Weighted clusters for the spin-1 bilinear-biquadratic model on the triakis triangular lattice, J = (1, 1), b = −0.5

Spins 1 sit on the infinite triakis triangular lattice (the dual of the tiling 3.12²). Its 2D cell has three sites (A, B1, B2), and A(1,0) is A shifted by (1,0) cells. Each cell's nine bonds form two symmetry classes:
class 1, J₁ = 1: A–A(1,0), A–A(0,1), A–A(1,−1) (making a connected net)
class 2, J₂ = 1: A–B1, A–B1(1,0), A–B1(0,1), A–B2, A–B2(−1,0), A–B2(0,−1) (making a connected net)
H = Σ J [Sᵢ·Sⱼ + b (Sᵢ·Sⱼ)²] counts each bond once, with b = −0.5 and ħ = 1. Bound the ground-state energy per site, e.

Bounds are rounded outwards (lower ones down, upper ones up), and a tiny safety margin can shift even round values. Gaps and percentages come from the printed numbers.

Let c₁, c₂ be the means of ⟨S·S⟩ over each class and q₁, q₂ those of ⟨(S·S)²⟩ over each class. Then e = c₁ + 2c₂ − 0.5 q₁ − q₂. One bond has S·S = −2, −1, 1 at total spin 0, 1, 2, with levels −4, −1.5, 0.5. Term by term, e ≥ −3 × 4 = −12.0000.

Any state bounds e from above. These repeat a unit along the given cell vectors, perhaps with commuting or disjoint gates on top, so that interval arithmetic can evaluate them on the infinite lattice.
optimized unit | repeated by | e ≤
nine unentangled spins | (1,1) (1,−2) | −3.5826
two 10-site and one 1-site cluster | (3,−4) (1,1) | −4.0621
two 10-site and one 1-site cluster joined by five 3-site gates | (3,−4) (1,1) | −4.1851

For Anderson's cluster bound, spread one cell's total couplings, 3 for c₁, 6 for c₂, −1.5 for q₁ and −3 for q₂, over the matching terms in a cluster, to make an operator W. Averaged over its symmetry copies, ⟨W⟩ = 3e in the ground state, so e ≥ λ/3 for its lowest eigenvalue λ. The weights can be tuned, and other terms added with weights that cancel over equivalent places, since neither changes that average. These are six of 44 clusters tried with tuned weights, each the best trade-off of bound and simplicity in its size range, except IV, picked as a weaker contrast:
I, B1 with two of its three neighbours: B1, A(−1,0), A(0,−1)
II, B1 with its three neighbours and one further site: B1, A, A(−1,0), A(0,−1), B2(−1,−1)
III, a tetrahedron with three of its 21 neighbours: A, B1, A(−1,0), A(0,−1), B2(−1,0), A(−1,1), B2(−1,−1)
IV, B1 with its three neighbours and three further sites: B1, A, A(−1,0), A(0,−1), A(1,−1), A(−1,1), A(−1,−1)
V, A with seven of its twelve neighbours: A, A(−1,0), B1, B2(−1,0), A(0,−1), A(−1,1), B1(0,1), B2(0,−1)
VI, a class-2 bond with eight of its eleven neighbours: A, B1, A(−1,0), A(0,−1), B2(−1,0), B2(0,−1), A(1,−1), A(−1,1), B1(1,0), B1(0,1)

The table has certified lower bounds on e, with the number of free weights in brackets. The gap is from a row's best bound to the best trial state's energy, relative to 2.1851, that state's depth below the infinite-temperature energy −2.
cluster | sites | bonds by class | equal weights | tuned weights | added pair terms | added four-site terms | gap | seconds
I | 3 | 1+2 | −6.0001 | none free | none free | not run | 83% | <0.1
II | 5 | 3+5 | −5.6239 | −5.3294 (6) | none free | −5.3275 (7) | 52% | 0.2
III | 7 | 5+8 | −5.3314 | −5.0004 (22) | −4.9921 (28) | −4.9686 (76) | 36% | 5
IV | 7 | 9+3 | −6.5895 | −5.3774 (2) | none free | none free | 55% | 0.3
V | 8 | 5+10 | −5.2114 | −4.7643 (12) | −4.7609 (16) | −4.7396 (44) | 25% | 5
VI | 10 | 7+13 | −5.0609 | −4.5685 (18) | −4.5600 (32) | not run | 17% | 37
On VI, tuned weights close 56% of the gap from −5.0609 and added pair terms 0.97%. The 5 sites of II beat the 7 of IV by 0.0499.

Number the sites of V from 1 to 8. Each row's terms share its weight evenly.
for | terms | equal weight | mean in a ground state of that W | tuned weight
c₁ | 1–2 | 0.6 | 0.181 | 1.1
c₁ | 1–5, 1–6 | 1.2 | 0.186 | 1.67
c₁ | 2–5, 2–6 | 1.2 | −0.154 | 0.23
c₂ | 1–3, 1–4 | 1.2 | −0.832 | 1.95
c₂ | 1–7, 1–8 | 1.2 | −0.445 | 0.8
c₂ | 2–3, 2–4 | 1.2 | −1.020 | 1.23
c₂ | 3–5, 4–6 | 1.2 | −0.541 | 0.99
c₂ | 5–8, 6–7 | 1.2 | −1.644 | 1.03
q₁ | 1–2 | −0.3 | 1.703 | −0.35
q₁ | 1–5, 1–6 | −0.6 | 1.584 | −1.02
q₁ | 2–5, 2–6 | −0.6 | 1.727 | −0.13
q₂ | 1–3, 1–4 | −0.6 | 2.579 | −1.61
q₂ | 1–7, 1–8 | −0.6 | 2.096 | −1.98
q₂ | 2–3, 2–4 | −0.6 | 2.815 | 0.13
q₂ | 3–5, 4–6 | −0.6 | 2.164 | 0.11
q₂ | 5–8, 6–7 | −0.6 | 3.521 | 0.35
Equal weights let c₂ be −1.644 on 5–8 but −0.445 on the equivalent 1–7. Tuning gives these two terms the weights 0.52 and 0.40, and both means become −0.826 in a mixture of the tuned W's lowest states. For total Sᶻ = 0, 1, 2, 3, 4, W's lowest levels are −14.2964, −14.2964, −14.2964, −14.2939, −14.2918, and no other sector goes below the least of them. With these rounded weights, interval Cholesky factorization proves W ≥ −14.2964, so e ≥ −4.7655. The table's −4.7643 comes from a separate certificate, with the weights tuned to seven decimals.

The best lower bound is the table's entry for VI with added pair terms, whose certificate isn't printed. So −4.5600 ≤ e ≤ −4.1851, which is 0.6025 to 0.9774 below the unentangled state's −3.5826.
uncertified mean | optimum of cluster VI | best trial state | difference × coefficient in e
c₁ | 0.1377 | 0.4916 | 0.3539
c₂ | −0.8279 | −0.9464 | −0.2370
q₁ | 1.5915 | 1.1794 | 0.2061
q₂ | 2.2461 | 2.1942 | 0.0519
The last column adds up to 0.3749, which is cluster VI's gap.

Retuning cluster V, without added terms, at other values of b gives these bounds, beside its uncertified means:
b | e ≥ | c₁ | c₂ | q₁ | q₂
−1.1 | −8.6815 | −0.002 | −0.69 | 1.86 | 2.39
−0.9 | −7.3604 | 0.02 | −0.73 | 1.81 | 2.38
−0.7 | −6.0528 | 0.05 | −0.78 | 1.76 | 2.37
−0.3 | −3.5084 | 0.08 | −0.87 | 1.60 | 2.28
−0.1 | −2.3398 | 0.01 | −0.90 | 1.36 | 2.03
0.3 | −0.4341 | −0.12 | −0.81 | 1.18 | 1.58
Used as a trial state at another b, the original ground state has energy e + (q₁ + 2q₂)(b + 0.5), which can't be below that row's bound. Since e ≤ −4.1851, b = 0.3 gives q₁ + 2q₂ ≥ (−0.4341 + 4.1851)/0.8 ≥ 4.688 and b = −1.1 gives q₁ + 2q₂ ≤ (−8.6815 + 4.1851)/(−0.6) ≤ 7.494.